Three charges: bounding the mean square distance between particles 1 and 2 from both sides by a moment bootstrap

Particles 1, 2 and 3 move with masses 1, 4 and 0.5 and charges −1, −1 and 1.5, and their centre of mass is at rest. The distances of 1 and 2 from 3 are a and b, and from each other u. Throughout, ∇² stands for Σ∇ᵢ²/mᵢ and ∇f·∇g for Σ∇ᵢf·∇ᵢg/mᵢ, summed over the moving particles. E is the ground-state energy. In units with ħ = 1, in which the Coulomb energy of unit charges at unit distance is 1,
  H = −∇²/2 + V, with V = −3/(2a) − 3/(2b) + 1/u.
Take it as known from a trial state that E ≤ −0.60735. The trial state's other means are not bounds, however. The task is to bound the mean square distance between particles 1 and 2 in the exact state, without a basis set.

The configurations are |a − b| ≤ u ≤ a + b. The cosines of the triangle's angles at 1, 2 and 3 are c₁ = (a² + u² − b²)/(2au), c₂ = (b² + u² − a²)/(2bu) and c = (a² + b² − u²)/(2ab). The lowest state is unique and has no nodes, so it is a function of a, b and u. With Δ = ∇²,
  |∇a|² = 3, |∇b|² = 9/4, |∇u|² = 5/4, ∇a·∇b = 2c, ∇a·∇u = c₁, ∇b·∇u = c₂/4, Δa = 6/a, Δb = 9/(2b), Δu = 5/(2u).
The quantity to bound is the mean of O = u². In the trial state, which comes from a large variational calculation, this mean is about 23.8 (computed).

Let ψ be the lowest state, ⟨X⟩ the mean of X with weight |ψ|², and g = ∇ ln ψ. For any function f, ⟨f(H − E)⟩ = 0, which after integrating by parts reads
  ⟨f|g|²/2 + f(V − E) − Δf/4⟩ = 0.
For any vector field Y, integrating by parts gives
  ⟨Y·g + div Y/2⟩ = 0,
where div(h∇v) = ∇h·∇v + hΔv. Here Y and ∇f must stay bounded near the charges, have no jumps, and grow at most like a power, so that no boundary term is left. The bootstrap keeps a few of these identities, forgets that they come from a wave function, and allows any probability distribution of the configuration and of g that satisfies them. The bound is the most extreme mean of any allowed distribution. An identity that this distribution already satisfies can't improve it alone. One that it violates may not either, if other distributions tie with it. To prove a bound, add the identities with multipliers, so that f and Y become sums, and κ multiplies the virial theorem, ⟨|g|²/2 − V′/2⟩ = 0, where V′ is the derivative of V with respect to a dilation, which multiplies each term by its degree in length. Completing the square in g gives
  ⟨f(V − E) − κV′/2 − Δf/4 + div Y/2 − |Y|²/(2(f + κ))⟩ ≤ 0, provided that f ≥ 0 and f + κ ≥ 0.
As f ≥ 0, this stays true with E raised to −0.60735. Call the function in these brackets U. Then if O + U ≥ C everywhere, ⟨O⟩ ≥ C, and if O − U ≤ C everywhere, ⟨O⟩ ≤ C. “Proved” means that this was verified rigorously for all configurations by Bernstein subdivision. Proved bounds are rounded outwards. Limits are for ε → 0⁺, and a vanishing probability can still add to a mean that is large there. The distributions are rounded, so they meet even the kept identities only to within about 3% of their terms.

Each round scans a list of 26 simple identities (27 for the upper bound) for single additions, taking each f with its matching Y. It also looks for groups, by adding all the identities up to some degree and, if they gain, dropping the least useful in turn. It sets aside additions that gain too little, are numerically doubtful, or would bring more than 8 new identities or 18 in all. Of the rest it keeps the one with the largest estimate of ln(old gap/new gap)/(n + 1), even if another has a better bound. Here n is the number of identities added, and the gap is to the trial state's mean of O. Any other additions shown are picked afterwards, and only if their bounds are worse and don't nearly tie. The tests on the distributions also come afterwards, and play no part in the choice.

First the lower bound. Start with (1), (2) and (3):
  (1) f = 1: ⟨|g|²⟩/2 − 3⟨1/a⟩/2 − 3⟨1/b⟩/2 + ⟨1/u⟩ − E = 0.
  (2) Y = ∇a: ⟨∇a·g⟩ + 3⟨1/a⟩ = 0.
  (3) Y = ∇b: ⟨∇b·g⟩ + 9⟨1/b⟩/4 = 0.
With f = 3 and Y = 1.5∇a + 2∇b, ⟨O⟩ ≥ 1 is proved.
The allowed distribution with the smallest ⟨O⟩ is about this one (computed), which no wave function has:
  probability 0.925 at a = 1/ε + 0.74, b = 1/ε + 0.33, u = 1.07 (both far away, in the same direction from 3), with g = −0.5∇a − 0.667∇b
  probability 0.075 at a = 1/ε, b = 1/ε + 1, u = 1 (both far away, in line on the same side of 3), with g = −0.5∇a − 0.667∇b
  probability 1.1ε at a = 5 + ε, b = ε, u = 5 (particle 2 at 3, in line on the same side of 3), with g = −0.5∇a − 0.667∇b
  probability 0.94ε at a = ε, b = 5 + ε, u = 5 (particle 1 at 3, in line on the same side of 3), with g = −0.5∇a − 0.667∇b

Round 1. Some of the candidate identities, tested on this distribution with E = −0.60735:
  (4) Y = ∇u: ⟨∇u·g⟩ + 5⟨1/u⟩/4 = 0.
    Here the left side is −0.09 + 1.17 ≈ 1.08.
  (5) f = u²: ⟨u²|g|²⟩/2 − 15/8 − 3⟨u²/a⟩/2 − 3⟨u²/b⟩/2 + ⟨u⟩ − E⟨u²⟩ = 0.
    Here the left side is 1.7 − 1.9 − 35.3 − 41.3 + 1.1 + 0.7 ≈ −75.0.
  (6) Y = u²∇a: ⟨u²∇a·g⟩ + 3⟨u²/a⟩ + ⟨uc₁⟩ = 0.
    Here the left side is −3.2 + 70.5 + 0.3 ≈ 67.6.
  (7) Y = u²∇b: ⟨u²∇b·g⟩ + 9⟨u²/b⟩/4 + ⟨uc₂⟩/4 = 0.
    Here the left side is −2.8 + 61.9 − 0.08 ≈ 59.0.
  (8) The virial theorem, from ⟨[H, G]⟩ = 0 for the generator G of dilations: ⟨|g|²⟩/2 − 3⟨1/a⟩/4 − 3⟨1/b⟩/4 + ⟨1/u⟩/2 = 0.
    Here the left side is 1.54 − 0.71 − 0.83 + 0.47 ≈ 0.47.
  (9) f = b: ⟨b|g|²⟩/2 − 9⟨1/b⟩/8 − 3/2 − 3⟨b/a⟩/2 + ⟨b/u⟩ − E⟨b⟩ = 0.
    Here the left side tends to +∞.
  (10) Y = b∇a: ⟨b∇a·g⟩ + 3⟨b/a⟩ + ⟨c⟩ = 0.
    Here the left side tends to −∞.
  (11) f = a: ⟨a|g|²⟩/2 − 3⟨1/a⟩/2 − 3/2 − 3⟨a/b⟩/2 + ⟨a/u⟩ − E⟨a⟩ = 0.
    Here the left side tends to +∞.
  (12) Y = a∇b: ⟨a∇b·g⟩ + 9⟨a/b⟩/4 + ⟨c⟩ = 0.
    Here the left side tends to −∞.
  (13) Y = a∇a: ⟨a∇a·g⟩ + 9/2 = 0.
    Here the left side tends to −∞.
  (14) Y = u∇u: ⟨u∇u·g⟩ + 15/8 = 0.
    Here the left side is −0.10 + 1.88 ≈ 1.78.
Adding identities to those kept so far would give (computed):
  (4): ⟨O⟩ ≥ 1.7
  (5), (6) and (7): no gain (meaning under about 1% of what is left to gain)
  (8): ⟨O⟩ ≥ 1.9
  (11), (12) and (13): no gain
  (4), (8), (9), (10), (11), (12) and (14): ⟨O⟩ ≥ 9.7
Keep (4), (8), (9), (10), (11), (12) and (14). Leaving one of them out would give, for example (computed):
  (4), (8), (9), (10), (11) and (12) alone: ⟨O⟩ ≥ 4.6
  (4), (9), (10), (11), (12) and (14) alone: ⟨O⟩ ≥ 4.8
With f = 0.4 + 5a + 3.2b, Y = (13 + 2b)∇a + (16 + 4a)∇b + (10u − 12)∇u and κ = 40, ⟨O⟩ ≥ 9.2 is proved.
One more round was tried, but did not end in a better proved bound.

Now the upper bound. Start with (1), (2) and (3).
No bound is found with these alone, so the search first adds (5), (6), (13), (15), (16), (17), (18) and (19):
  (15) Y = b∇b: ⟨b∇b·g⟩ + 27/8 = 0.
  (16) f = au: ⟨au|g|²⟩/2 − 5⟨a/u⟩/8 − 3⟨u/a⟩/2 + ⟨a⟩ − 3⟨au/b⟩/2 − 3⟨u⟩/2 − ⟨c₁⟩/2 − E⟨au⟩ = 0.
  (17) Y = au∇a: ⟨au∇a·g⟩ + 9⟨u⟩/2 + ⟨ac₁⟩/2 = 0.
  (18) f = a²: ⟨a²|g|²⟩/2 − 9/2 − 3⟨a²/b⟩/2 + ⟨a²/u⟩ − 3⟨a⟩/2 − E⟨a²⟩ = 0.
  (19) Y = a²∇b: ⟨a²∇b·g⟩ + 9⟨a²/b⟩/4 + 2⟨ac⟩ = 0.
With f = 35 + 15.3a² − 4au + 5.2u² and Y = (18 + 19a − 2.5au + 2.6u²)∇a + (25 − 3.7b + 11a²)∇b, ⟨O⟩ ≤ 63 is proved.

Round 1. Some of the candidate identities:
  (20) f = u: ⟨u|g|²⟩/2 − 5⟨1/u⟩/8 + 1 − 3⟨u/a⟩/2 − 3⟨u/b⟩/2 − E⟨u⟩ = 0.
  (21) Y = u∇b: ⟨u∇b·g⟩ + 9⟨u/b⟩/4 + ⟨c₂⟩/8 = 0.
  (22) Y = a∇u: ⟨a∇u·g⟩ + 5⟨a/u⟩/4 + ⟨c₁⟩/2 = 0.
Adding identities to those kept so far would give (computed):
  (11) and (12): ⟨O⟩ ≤ 58
  (4): no gain
  (8): ⟨O⟩ ≤ 60
  (9), (20), (21) and (22): ⟨O⟩ ≤ 52
  (22): ⟨O⟩ ≤ 60
Keep (9), (20), (21) and (22). Leaving one of them out would give, for example (computed):
  (20), (21) and (22) alone: ⟨O⟩ ≤ 57
  (9), (20) and (21) alone: ⟨O⟩ ≤ 54
With f = 30 − 30b + 36u + 13.5a² − 5.7au + 5.7u² and Y = (16 + 17a − 2.7au + 2.86u²)∇a + (7 − 26b + 24u + 9a²)∇b + 8a∇u, ⟨O⟩ ≤ 54 is proved.

Round 2. Some of the candidate identities:
  (23) Y = a²∇a: ⟨a²∇a·g⟩ + 6⟨a⟩ = 0.
Adding identities to those kept so far would give (computed):
  (8): ⟨O⟩ ≤ 51.1
  (4): no gain
  (10), (12) and (23): ⟨O⟩ ≤ 43.5
Keep (10), (12) and (23). Leaving one of them out would give, for example (computed):
  (10) and (23) alone: ⟨O⟩ ≤ 46.4
  (10) and (12) alone: ⟨O⟩ ≤ 49.8
With f = 50.5 − 20b + 48u + 13a² − 8.5au + 5.24u² and Y = (35 + 11a + 8b + 2.5a² − 5.2au + 2.7u²)∇a + (25 + 8a − 23.5b + 25u + 6.5a²)∇b + 10a∇u, ⟨O⟩ ≤ 44.3 is proved.

Together, 9.2 ≤ ⟨O⟩ ≤ 44.3.